Frustrating spins 1/2 and 1 on a polyhedron of 10 triangles and 1 hexagon

Sites 1, 3, 5 have spin s = 1; sites 2, 4, 6, 7, 8, 9 have spin s = 1/2. H = Σ J Sᵢ·Sⱼ over 18 bonds:
J = 1 on 1–2, 1–6, 2–3, 2–7, 2–8, 3–4, 4–5, 4–8, 4–9, 5–6, 6–7, 6–9
J = x on 1–7, 3–8, 5–9, 7–8, 7–9, 8–9
As x rises from 0, bound the first point x* at which the ground state's total spin changes.

Bounds are rounded outwards (lower ones down, upper ones up), and the intercepts and slopes of the states' lines are rounded up. Percentages come from the printed bounds.

Write H = A + xB. For x ≤ 0, Lieb–Mattis applies to the sublattices {1,3,5,7,8,9} and {2,4,6}, of spins 3×1 + 3×1/2 = 9/2 and 3×1/2 = 3/2, so S = 3. Let E be the lowest energy with S = 3, and F that of the other 6 sectors. Certified diagonalization (<0.1 s) gives, at x = 0:
S | multiplets | energy ≥ | slope ⟨B⟩ ≤
0 | 43 | −3.823 | 1.001
1 | 102 | −4.310 | 1.292
2 | 105 | −5.103 | 1.693
3 | 69 | −5.915 | 2.205
4 | 30 | −3.042 | 2.222
5 | 8 | 0.499 | 2.251
6 | 1 | 4.499 | 2.251

Split B into solvable pieces, with S(…) summing spins:
  0.5 S₇·S(1,8) ≥ −0.5×(1/2)×(3/2 + 1) = −0.625; likewise S₇·S(1,9), S₈·S(3,7), S₈·S(3,9), S₉·S(5,7) and S₉·S(5,8)
Pairs in several pieces get their full J: 2×0.5 = 1 on 1–7, 7–8 (and pairs equivalent by symmetry). So B ≥ −6×0.625 = −3.75. By Weyl, F ≥ −5.103 − 3.75x while E's state at x = 0 gives E ≤ −5.914 + 2.205x, so x* ≥ 0.811/5.955 ≥ 0.136.

E and F are concave, so they lie above their chords and below their states' lines ⟨A⟩ + x⟨B⟩. The spin holds while one of E's lines is under F's chords, and has changed once one of F's lines is under E's chords. A coarse scan first finds the spin changed at x = 0.5, so start there.
x = 0.5: E ≥ −4.818 with line −5.907 + 2.181x, and F ≥ −5.156 (S = 2) with line −4.923 − 0.464x.
  −5.907 + 2.181x minus F's chord is −0.804 at 0 and 0.3395 at 0.5, so x* ≥ 0.5×0.804/1.1435 ≥ 0.351.
  −4.923 − 0.464x minus E's chord is 0.992 at 0 and −0.337 at 0.5, so x* ≤ 0.5×0.992/1.329 ≤ 0.374.
x = 0.36: E ≥ −5.1234 with line −5.9116 + 2.1897x, and F ≥ −5.0912 (S = 2) with line −4.9277 − 0.4538x.
  [0, 0.36] is safe: at worst, at 0.36, −5.123 < −5.092.
  −5.9116 + 2.1897x minus F's chord is −0.032108 at 0.36 and 0.33925 at 0.5, so x* ≥ 0.36 + 0.14×0.032108/0.371358 ≥ 0.3721.
  −4.9277 − 0.4538x minus E's chord is 0.032332 at 0.36 and −0.3366 at 0.5, so x* ≤ 0.36 + 0.14×0.032332/0.368932 ≤ 0.3723.

So 0.3721 ≤ x* ≤ 0.3723. The width is 0.054% of the lower end, and Weyl's bound reached 37% of that end. To first order in x, S = 2 would cross at (−5.103 + 5.915)/(2.205 − 1.693) ≈ 1.59. Classical spins start to cant near 0.356. Further diagonalization finds a ground state with S = 2 at x = 0.374 and 0.5; S = 0 at x = 1, 1.5, 2, 3, 5 and 10.